Delsarte–Yudin bounds for 67 axes on ℝP² with the exponential repulsion exp(−6r)

N = 67 undirected axes in ℝ³ act as classical particles. Two at an angle θ have the distance r = sin θ. The energy E sums exp(−6r) over all 2211 pairs, and E₀ is its minimum.

Bounds are rounded outwards (lower ones down, upper ones up). Gaps come from the printed bounds, and shares of the gap are rounded so that they add up.

Write exp(−6r) as f(t), with t = cos²θ. The zonal polynomials of ℝP² are P₁ = (3t − 1)/2, P₂ = (35t² − 30t + 3)/8, P₃ = (231t³ − 315t² + 105t − 5)/16, P₄ = (6435t⁴ − 12012t³ + 6930t² − 1260t + 35)/128, P₅ = (46189t⁵ − 109395t⁴ + 90090t³ − 30030t² + 3465t − 63)/256, … By the addition theorem, each structure factor S_k = 1 + (2/67) Σ_pairs P_k(t) is a sum of squares. For h = Σ c_k P_k,
E = 2244.5 c₀ − 33.5 h(1) + Σ_pairs (f − h) + 33.5 Σ_(k≥1) c_k S_k,
so E₀ ≥ 2244.5 c₀ − 33.5 h(1) if h ≤ f and c₁, c₂, … ≥ 0.

Where should h touch f? The uniform moments are ⟨t^j⟩ = 1/3, 1/5, 1/7, 1/9, 1/11, 1/13, 1/15, 1/17, 1/19, … If S₁ to S_m vanished, a particle's 66 partners would have Σ t^j = 67⟨t^j⟩ − 1 = 64/3, 62/5, 60/7, 58/9, 56/11, 54/13, 52/15, 50/17, 48/19, … up to j = m. Rule m, the Gauss or Radau quadrature for these sums, puts w partners at each root t of a polynomial. As f's derivatives are nonnegative, its Hermite interpolant there is an h ≤ f. Each has c_k ≥ 0, and proves E₀ ≥ 33.5 Σ w f. The last column is the rule's own 1 + Σ w P_(m+1)(t), which no real configuration can make negative. The table skips some m, and its entries are calculated from the unrounded t and w.
m | polynomial | t (w) | f(t) | lower bound | S_(m+1)
1 | 99t − 32 | 0.323 (66) | 0.007184 | 15.8 | −24
2 | t(160t − 93) | 0 (29.3), 0.581 (36.7) | 0.002479, 0.02060 | 27.7 | −20
3 | 2135t² − 1770t + 171 | 0.112 (42.95), 0.717 (23.05) | 0.003499, 0.04119 | 36.8 | −17
4 | t(3591t² − 3850t + 795) | 0 (18.7), 0.279 (31.48), 0.793 (15.82) | 0.002479, 0.006134, 0.06520 | 42.57 | −14
7 | 250965t⁴ − 444444t³ + 242550t² − 41580t + 1085 | 0.032 (23.54), 0.260 (20.41), 0.599 (14.63), 0.881 (7.42) | 0.002727, 0.005724, 0.02233, 0.1265 | 48.450 | −8.1
8 | t(376805t⁴ − 746460t³ + 486486t² − 115500t + 7245) | 0 (10.58), 0.096 (20.05), 0.346 (16.85), 0.648 (12.04), 0.891 (6.48) | 0.002479, 0.003333, 0.007806, 0.02850, 0.1373 | 48.819 | −5.2
9 | 508079t⁵ − 1093950t⁴ + 810810t³ − 240240t² + 24255t − 378 | 0.019 (18.3), 0.162 (16.9), 0.404 (14.22), 0.674 (10.51), 0.894 (6.07) | 0.002624, 0.004111, 0.009734, 0.03260, 0.1421 | 48.9338 | −0.59
10 | t(529074t⁵ − 1154725t⁴ + 875160t³ − 270270t² + 30030t − 693) | 0 (4.57), 0.031 (15.08), 0.172 (16.03), 0.409 (13.88), 0.676 (10.39), 0.894 (6.05) | 0.002479, 0.002721, 0.004252, 0.009942, 0.03289, 0.1424 | 48.9381 | 11
At m = 11, the rule has a root outside (0, 1). Rule 10 has S₁₂ = −0.11, S₁₃ = −4.8, S₁₄ = 3.5, S₁₅ = −2.4, S₁₆ = 2.8.

For an explicit h of degree 4, round the nodes to 0, 0.3, 0.3, 0.8, 0.8 (doubled where h is tangent). Calculated unrounded and shown to 5 decimals, f's divided differences are
order 0: 0.00248, 0.0066, 0.0066, 0.06834, 0.06834
order 1: 0.01375, 0.02368, 0.12347, 0.45843
order 2: 0.0331, 0.19957, 0.66992
order 3: 0.20809, 0.94071
order 4: 0.91577
h = 0.00248 + 0.01375t + 0.0331t(t − 0.3) + 0.20809t(t − 0.3)² + 0.91577t(t − 0.3)²(t − 0.8)
= 0.00248 − 0.04338t + 0.43023t² − 1.07399t³ + 0.91577t⁴
= 0.02239 + 0.07551 P₁ + 0.07098 P₂ + 0.04401 P₃ + 0.01822 P₄.
Here f − h = t(t − 0.3)²(t − 0.8)² f⁽⁵⁾(ξ)/120 ≥ 0, h(1) = 0.23111 and E₀ ≥ 42.5.

Rule 10 violates S₁₂ ≥ 0. Linear programs go further, with h ≤ f proved in interval arithmetic.
degree | k > 10 held at S_k ≈ 0 | nearest shells t (w) with w ≥ 0.01, uncertified | lower bound | next S_k ≤ −0.002 (k ≤ 30) | seconds
12 | 12 | 0.41 (13.87), 0.676 (10.39), 0.894 (6.05) | 48.9383 | S₁₃ = −4.9 | 0.05
13 | 12, 13 | 0.424 (12.6), 0.679 (10.13), 0.895 (6.01) | 48.9449 | S₁₄ = −5.1 | 0.07
14 | 12, 13, 14 | 0.467 (7.86), 0.684 (9.64), 0.895 (5.96) | 48.9525 | S₁₅ = −4.8 | 0.06
15 | 12, 13, 14, 15 | 0.542 (4.36), 0.693 (8.67), 0.896 (5.91) | 48.9596 | S₁₆ = −4.1 | 0.06
30 | 12, 13, 14, 15, 16, 17, 20, 21, 24, 25, 26, 27 | 0.628 (5.8), 0.715 (5.35), 0.896 (5.83) | 48.9678 | – | 0.09

The best of 1000 numerical descents has, numerically, the point group Ci, 67 inequivalent sites and the Delaunay coordinations 5 (×8), 6 (×57), 7 (×2), with t from 2×10⁻⁷ to 0.917. Its verified energy gives 48.9678 ≤ E₀ ≤ 49.0300. Random positions average 68.40, so the correlation energy (the amount that the upper bound saves) is 19.37. Relative to the correlation energy, the gap is 172% at degree 1, 110% at 2, 63% at 3, 33% at 4, 3.0% at 7, 1.1% at 8, 0.50% at 9, 0.47% at 10, 0.47% at 12, 0.44% at 13, 0.40% at 14, 0.36% at 15 and 0.32% at 30.

Of the remaining gap of 0.0622, Σ (f − h) supplies 51.8% (all shares are uncertified, and from unrounded values). Here the trial's pairs are assigned to the relaxed optimum's nearest shell in t, for the first 7 of 11:
r | partners, relaxed | partners, trial | share of gap
0.322 | 5.83 | 5.91 | 46.5%
0.534 | 5.35 | 5.28 | 4.8%
0.610 | 5.80 | 6.18 | 0.4%
0.758 | 9.88 | 8.75 | 0.1%
0.830 | 4.69 | 4.36 | under 0.1%
0.846 | 1.09 | 2.81 | under 0.1%
0.906 | 5.74 | 5.07 | under 0.1%
The S_k supply 48.2%, with 18.9% from those that the next table leaves out. Forbidding P_k at degree 30 adds the last column to the relative gap. A 0 means zero within the solvers' tolerance.
k | c_k | relaxed S_k | trial S_k | share of gap | loss
1 | 0.0977 | 0 | 0.00010 | 0.5% | 215%
2 | 0.103 | 0 | 5.8×10⁻⁵ | 0.3% | 153%
7 | 0.00917 | 0 | 0.011 | 5.5% | 5.6%
8 | 0.00358 | 0 | 0.019 | 3.7% | 2.2%
9 | 0.000892 | 0 | 0.087 | 4.2% | 0.65%
10 | 0 | 1.8 | 3.1 | 0% | 0
11 | 0 | 7.3 | 4.8 | 0% | 0
12 | 0.000256 | 0 | 0.55 | 7.7% | 0.092%
13 | 0.000427 | 0 | 0.32 | 7.4% | 0.084%

No slack term can exceed the gap, so a ground state has every r ≥ 0.15 (by interval bounds on the last f − h; the trial's least is 0.289) and S₁ ≤ 0.0622/(33.5c₁) ≤ 0.020.